A two-dimensional acceptor with heavy–light hole mixing

In effective atomic units H = ½p² + 0.25[(p_x² − p_y²)σ_x + 2p_xp_yσ_y] − ½σ_z − 1/r, with Pauli matrices σ for the two hole subbands. Enclose E, the lowest level with F_z = L_z + σ_z = −1, in the 2D continuum.

Bounds are rounded outwards (lower ones down, upper ones up), and each ε up to which W ≥ 0 is proved is rounded down. Gaps and percentages come from the printed numbers.

The bands' inverse masses are 0.5 and 1.5. At p = 0 the states σ_z = 1, −1 have energies −0.5 and 0.5, so the lowest edge is E₀ = −0.5. The kinetic energy is ½p·Gp for a 4×4 matrix G, whose symmetric choice has eigenvalues 0, 1 (×2) and 2. The momenta commute, so ½iε_abσ_z can be added to G_ab for free, which makes them 0.5 (×3) and 2.5.

The kinetic energy is at least 0.25p², and the sector's lowest Coulomb level has n = 1/2, so E ≥ −1/(2·0.5·0.5²) − 0.5 ≥ −4.500. From above, the trial function e^(−λr) with n, m, spin = 1/2, 0, ↓ has ⟨H⟩ = 0.5λ² − 2λ + 0.5, and λ = 2 gives E ≤ −1.5.

To prove E ≥ ε, show that H − ε has no negative eigenvalue. For a share t of the kinetic energy, write H − ε = [t(p² + λ²)/2 − 1/r] + W. The bracket is diagonal in the Sturmians, which are Coulomb functions with the common exponent λ and ⟨1/r⟩ = 1. Its entries are tλn − 1, with n = radial nodes + |m| + ½, so only the first few are negative. W is a sum of squares ‖Xψ‖². Projecting each Xψ on a few Sturmians can only lower it, and leaves a finite matrix (Bazley–Fox).

Take t = 0.49, λ = 3.3 and ε = −3.169, so that W = ½p·(G − 0.49)p + diag(0.00095, 1.00095). Drop the last term, which is positive. Let c₁ to c₁₀ be ψ's coefficients on (n, m, spin) = (1/2, 0, ↓), (3/2, 0, ↓), (5/2, 0, ↓), (5/2, −2, ↑), (7/2, 0, ↓), (7/2, −2, ↑), (9/2, 0, ↓), (9/2, −2, ↑), (11/2, 0, ↓), (11/2, −2, ↑). The bracket is nonnegative on all others, and on these it gives
  −0.1915c₁² + 1.4255c₂² + 3.0425c₃² + 3.0425c₄² + 4.6595c₅² + 4.6595c₆² + 6.2765c₇² + 6.2765c₈² + 7.8935c₉² + 7.8935c₁₀².
Projected on n ≤ 9/2, the term in p·(G − t)p adds
  0.3927(c₁ + (6/7)c₂ − (5/14)c₃ − 2.144c₄ − (1/2)c₅ − 1.342c₆ − (9/14)c₇ − 0.9965c₈ − (5/14)c₉ − 0.5074c₁₀)²
  + 0.7213(c₂ + (3/4)c₃ + (25√6/204)c₄ − (7/12)c₅ − 1.566c₆ − (3/4)c₇ − (25√10/68)c₈ − (5/12)c₉ − 0.5920c₁₀)²
  + 0.9467(c₃ + (25√6/153)c₄ + (5/9)c₅ + 0.2983c₆ − c₇ − (25√10/51)c₈ − (5/9)c₉ − 0.7893c₁₀)²
  + 0.08095(c₄ + 0.4228c₆ − 0.06343c₈ − 0.03230c₁₀)²
  + 0.9350(c₅ + (5√30/51)c₆ − c₉ − (5√210/51)c₁₀)²
  + 0.09268(c₆ + 0.4607c₈ − 0.07639c₁₀)²
  + 0.09125(c₈ + (√21/7)c₁₀)²
  + 0.04885(c₁₀)².
The sum has the diagonal 0.201, 2.44, 4.45, 5.15, 6.23, 7.60, 7.79, 10.0, 9.30, 10.8. Eliminating c₁₀ down to c₁ gives the pivots 10.8, 8.93, 9.59, 7.17, 7.33, 5.66, 5.01, 3.79, 1.94, 0.016. With no negative pivots, E ≥ −3.169.

Now every square is projected on n ≤ N + 1. The upper bound is Rayleigh–Ritz's on n ≤ N, with its own λ, and both are checked in interval arithmetic.
N | functions | λ | t | lower | upper | gap/binding | seconds, given λ
1/2 | 1 | 2.8 | 0.49 | −2.54 | −1.50 | 0.64 | 0.03
3/2 | 2 | 2.7 | 0.49 | −2.36 | −1.50 | 0.53 | 0.03
5/2 | 4 | 2.6 | 0.49 | −2.27 | −2.050 | 0.14 | 0.03
9/2 | 8 | 2.6 | 0.49 | −2.184 | −2.097 | 0.054 | 0.03
13/2 | 12 | 2.6 | 0.48 | −2.158 | −2.1084 | 0.031 | 0.03
19/2 | 18 | 2.6 | 0.48 | −2.138 | −2.1122 | 0.016 | 0.03
27/2 | 26 | 2.6 | 0.48 | −2.128 | −2.1141 | 0.0086 | 0.02
39/2 | 38 | 2.6 | 0.47 | −2.1220 | −2.11474 | 0.0045 | 0.04
55/2 | 54 | 2.6 | 0.47 | −2.1187 | −2.11491 | 0.0023 | 0.04
79/2 | 78 | 2.6 | 0.47 | −2.1169 | −2.11497 | 0.0012 | 0.05
111/2 | 110 | 2.6 | 0.47 | −2.11597 | −2.11499 | 6.1e-4 | 0.09
159/2 | 158 | 2.6 | 0.47 | −2.11549 | −2.11499 | 3.1e-4 | 0.2
The binding energy obeys 1.61499 ≤ E₀ − E ≤ 1.61549, and relative gaps use its lower end. The earlier lower bounds fall short of the best upper one by 148% (heaviest mass) and 65% (the worked projection).

At N = 159/2 and λ = 2.6, a small t leaves more Sturmians with tλn < 1, and a large t makes W ≥ 0 fail sooner:
t | 1/(tλ) | W ≥ 0 is proved up to ε = | lower
0.05 | 7.69 | −0.669 | −2.129
0.1 | 3.85 | −0.838 | −2.1208
0.3 | 1.28 | −1.514 | −2.1163
0.47 | 0.818 | −2.089 | −2.11549
0.48 | 0.801 | −2.1224 | −2.12241

The best Ritz function's moments (uncertified), with the first trial's in brackets, are ⟨1/r⟩ ≈ 5.02 (4.00), ⟨r⟩ ≈ 0.429 (0.500), ⟨p²⟩ ≈ 8.15 (4.00) and ⟨σ_z⟩ ≈ −0.787 (−1.00). The weights of abs(m) = 0 and 2 are 0.8937 and 0.1063.

Other levels, bounded the same way:
sector | level | lower | upper | level − E ≥ | ≤
F_z = 1 | 1 | −2.9664 | −2.9660 | −0.8515 | −0.8505
F_z = 0 | 1 | −0.7617 | −0.7616 | 1.3532 | 1.3539
F_z = 2 | 1 | −0.7460 | −0.7459 | 1.3689 | 1.3696

Varying the coefficient of −σ_z:
coefficient of −σ_z | E₀ | binding at least | at most
0 | 0 | 2.5277 | 2.5281
0.25 | −0.25 | 2.0671 | 2.0676
0.5 | −0.5 | 1.6149 | 1.6155
1 | −1 | 0.7535 | 0.7548
2 | −2 | 0.0819 | 0.0820